The first light-hole miniband of a GaAs/AlGaAs superlattice with four layers in 19.5 nm

At zero in-plane momentum, a light hole's envelope u(z) has H = −(d/dz) p (d/dz) + V, with p = (38.1/m) meV nm² for a relative mass m. These model layers repeat without end:

layer | material | d (nm) | V (meV) | m
1 | Al0.4Ga0.6As | 2.5 | 200 | 0.13
2 | GaAs | 8 | 0 | 0.09
3 | Al0.3Ga0.7As | 3 | 150 | 0.12
4 | Al0.1Ga0.9As | 6 | 50 | 0.1

Enclose miniband 1 for all Bloch vectors, in meV.

All bounds are rounded outwards (lower ones down, upper ones up). Widths, gaps and percentages come from the printed bounds.

A free (Neumann) cut lets u jump, so it can only lower the levels. A hard (Dirichlet) one forces u = 0, and can only raise them. Neither leaves any dependence on the Bloch vector. Cutting all four interfaces leaves boxes with levels V + p(jπ/d)², from j = 0 if free and j = 1 if hard. Here p ≈ 293.1, 423.3, 317.5, 381.0 and pπ²/d² ≈ 462.8, 65.28, 348.2, 104.5. Rounded outwards, the free levels start 0, 50 and the hard ones 66, 155.

Cutting through the middles of layers 1 and 3 leaves two wells.

between layers | lowest free levels ≥ | lowest hard levels ≤
1 and 3 | 25.63, 101.50 | 35.60, 143.89
3 and 1 | 77.82 | 99.17

Sorted, these put miniband 1 in [25.63, 35.60] and miniband 2 above 77.82, which proves a gap between them.

Each level is certified by a count. A layer's solution with end values u and w gives ⟨H − E⟩ = a(u² + w²) − 2buw, where q = √(|E − V|/p), a = pq cot qd and b = pq/sin qd (hyperbolic if E < V). Adding these forms gives an exact Schur complement, a cyclic matrix in which neighbouring interfaces couple by −b (the last by +b if u is antiperiodic). So the levels below E number Σ ⌊qd/π⌋, over layers with E > V, plus that matrix's negative pivots (Wittrick–Williams).

By Floquet theory the bottom of miniband 1 is the first periodic level. At E = 29.94, with p and q unrounded in the later columns:

layer | E − V | q | qd | a | b
1 | −170.06 | 0.7617 | 1.904 | 233.377 | 68.000
2 | 29.94 | 0.2659 | 2.128 | −70.071 | 132.607
3 | −120.06 | 0.6149 | 1.845 | 205.246 | 63.300
4 | −20.06 | 0.2295 | 1.377 | 99.320 | 47.134

From the interface before layer 1, the diagonal is 332.697, 163.306, 135.175, 304.566 and the corner entry −47.134. These rounded entries have pivots 333, 149, 17.5, 1.9, of the same signs as the exact ones, so the count is 0 + 0 = 0 and the bottom is above 29.94.

The top of miniband 1 is the first antiperiodic level. At E = 30.27:

layer | E − V | q | qd | a | b
1 | −169.73 | 0.7610 | 1.903 | 233.188 | 68.065
2 | 30.27 | 0.2674 | 2.139 | −72.306 | 134.322
3 | −119.73 | 0.6141 | 1.842 | 205.016 | 63.382
4 | −19.73 | 0.2276 | 1.365 | 98.790 | 47.353

From the interface before layer 1, the diagonal is 331.978, 160.882, 132.710, 303.806 and the corner entry 47.353. These rounded entries have pivots 332, 147, 9.9, −3.3, of the same signs as the exact ones, so the count is 0 + 1 = 1 and the top is below 30.27.

Bisecting on the same count gives the levels for each choice of cut:

cut at | bottom ≥ | top ≤ | excess over the last row's width | time
every interface | 0 | 66 | 2.0×10⁴% | –
every barrier | 25.63 | 35.60 | 2996% | 78 ms
middle of layer 1 only | 27.88 | 32.47 | 1325% | 32 ms on average
middle of layer 2 only | 29.0 | 83.2 | 1.7×10⁴% | –
middle of layer 3 only | 27.60 | 32.85 | 1530% | –
middle of layer 4 only | 29.943 | 30.267 | 0.62% | –
no cut | 29.944 | 30.266 | – | 27 ms

The free cut in layer 3 loses about 2.3 at the bottom. Adding γu² just after it and subtracting γu² just before it changes nothing in the uncut crystal, but makes the bound 29.168 at γ = −82, 29.935 at γ = −160 and −195.394 at γ = −330 meV nm. These γ are chosen from the uncut crystal's edge state, as about half, once and twice its p(du/dz)/u ≈ −164 there.

With no cut, the bottom is also at most 29.945 and the top at least 30.265, so the width lies in [0.320, 0.322]. Miniband 2 starts in [83.367, 83.368], so the gap above lies in [53.101, 53.103].